Three neutrons in the 0k17/2 shell with a Gaussian force: bounds on the lowest I = 13/2 level

Three neutrons occupy one j = 17/2 orbit, a finite basis of 18 states. In MeV,
H = −2 n₀ − 0.68 n₂ − 0.35 n₄ − 0.24 n₆ − 0.18 n₈ − 0.14 n₁₀ − 0.11 n₁₂ − 0.09 n₁₄ − 0.07 n₁₆,
where n_J counts the pairs of angular momentum J = 0, 2, …, 16. The pair energies come, scaled and rounded, from an attraction ∝ exp(−r²/μ²) that acts only in even partial waves, with μ = 0.5 in units of the oscillator length. Bound E, the lowest of the two levels with total spin I = 13/2.

Bounds are rounded outwards (lower ones down, upper ones up), and the certificate's collected terms down. Gaps and percentages come from the printed numbers.

⟨H⟩ depends only on the mean n_J ≥ 0, so minimizing it under any conditions that every state obeys bounds E from below. There are 3·2/2 = 3 pairs, so E ≥ 3·(−2) = −6. Written as a sum over pairs, I² fixes X = 6 n₂ + 20 n₄ + 42 n₆ + 72 n₈ + 110 n₁₀ + 156 n₁₂ + 210 n₁₄ + 272 n₁₆ at I(I + 1) + 3·1·j(j + 1) = 195/4 + 969/4 = 291. These sum rules give −3.94, at n₀ ≈ 1.93 and n₁₆ ≈ 1.07.

The square of the rank-k multipole operator (k = 2, …, 17) can't be negative. Recoupled into pairs, it is G_k = 3 + 2 Σ R_k(J) n_J ≥ 0, with R_k(J) = −18{17/2 17/2 J; 17/2 17/2 k} (a 6j symbol). With v particles unpaired (the seniority), the quasi-spin Casimir gives n₀ = (3 − v)(17 − v)/36. Only v = 3 occurs here, so n₀ = 0.

Of these 17 inequalities the minimum violates nine. Each step imposes the violated one that raises the bound most. Only the closest runners-up are named, and bounds come from the unrounded minima.
1. Imposing n₀ ≤ 0 gives E ≥ −1.42, at n₂ = 75/38 and n₁₆ = 39/38. In its place, G₁₇ (which was −0.86) would give −3.16, G₇ (which was −1.3) would give −3.21 and G₃ (which was −1.3) would give −3.28.
2. G₃ = 3 − (9044 n₀ + 7091 n₂ + 3241 n₄ − 994 n₆ − 3766 n₈ − 3595 n₁₀ − 329 n₁₂ + 3640 n₁₄ + 1904 n₁₆)/4522 is −0.527 there. Imposing G₃ ≥ 0 gives E ≥ −1.34, at n₂ ≈ 1.806, n₁₀ ≈ 0.2753 and n₁₆ ≈ 0.9187.
Now all 17 hold. For a certificate, subtract the conditions with rounded multipliers, collect terms, and give all 3 pairs the lowest coefficient:
H ≥ H − 1.242 (−n₀) − 0.1575 G₃ − 0.001614 (X − 291)
≥ −0.003 − 0.443 n₀ − 0.443 n₂ − 0.270 n₄ − 0.343 n₆ − 0.428 n₈ − 0.443 n₁₀ − 0.374 n₁₂ − 0.303 n₁₄ − 0.443 n₁₆
≥ −0.003 − 3·0.443 ≥ −1.34.
Leaving out one group at a time, the linear program falls to −2.96 without seniority and to −1.42 without the odd-rank G_k, and can spare the even-rank G_k.

Trial states in this sector bound E from above. One of greatest G₂, with n_J ≈ 0, 0.62, 0.12, 0.65, 0.52, 0.09, 0.03, 0.98, 0, gives E ≤ −0.81. The best I = 13/2 vector in 29 determinants (20 ms), with n_J ≈ 0, 0.97, 0.01, 0.11, 0.28, 0.48, 0.62, 0.52, 0, gives E ≤ −0.92. The best vector's excess of 0.42 MeV over −1.34 comes from the certificate's terms (multiplier times value in the unrounded state), led by 0.1575·1.73 for G₃ (65%), 0.14·0.525 for n₁₄ (18%), 0.069·0.621 for n₁₂ (10%) and 0.1·0.108 for n₆ (3%). The other 4% is rounding and smaller terms.

For O of the form a†a†a† (T1) or a†a†a (T2), the three-body terms of O†O + OO† ≥ 0 cancel, which leaves 46 matrix conditions on the n_J, of size ≤ 9. Step 2 violates 15, above all T2 at rank 11/2. That one implies −38 n₀ − 37 n₂ + 103 n₄ + 148 n₆ + 41 n₈ + 10 n₁₀ + 51 n₁₂ + 105 n₁₄ − 8 n₁₆ ≥ 0, where step 2 has −71, and this cut alone gives −1.28. With all 46, a minimum (uncertified) has n_J ≈ 0, 1.49, 0.03, 0.34, 0.18, 0.00, 0.00, 0.08, 0.87.
conditions | E ≥ | gap | time
sum rules | −3.94 | 156% | <1 ms
linear program | −1.34 | 22% | 2 ms
+ T1 | −1.34 | 22% | 30 ms
+ T2 | −1.21 | 15% | 80 ms
Gaps to the upper bound are shares of the 1.93 MeV spread of the pair energies. So −1.21 ≤ E ≤ −0.92 MeV, with the lower bound from the T2 row, whose own certificate isn't printed.

Adding ⟨H⟩ ≤ −0.92 and extremizing each n_J encloses its mean in the true lowest state.
J | linear program | + T1, T2
0 | 0.00 to 0.00 | 0.00 to 0.00
2 | 0.40 to 1.81 | 0.40 to 1.52
4 | 0.00 to 1.66 | 0.00 to 1.66
6 | 0.00 to 1.39 | 0.00 to 1.39
8 | 0.00 to 1.42 | 0.00 to 1.42
10 | 0.00 to 1.64 | 0.00 to 1.52
12 | 0.00 to 1.82 | 0.00 to 1.82
14 | 0.00 to 1.28 | 0.00 to 1.25
16 | 0.00 to 1.00 | 0.00 to 0.97
An average state has n₂ = 5/51, so the lowest one has at least 4.0 times as many J = 2 pairs.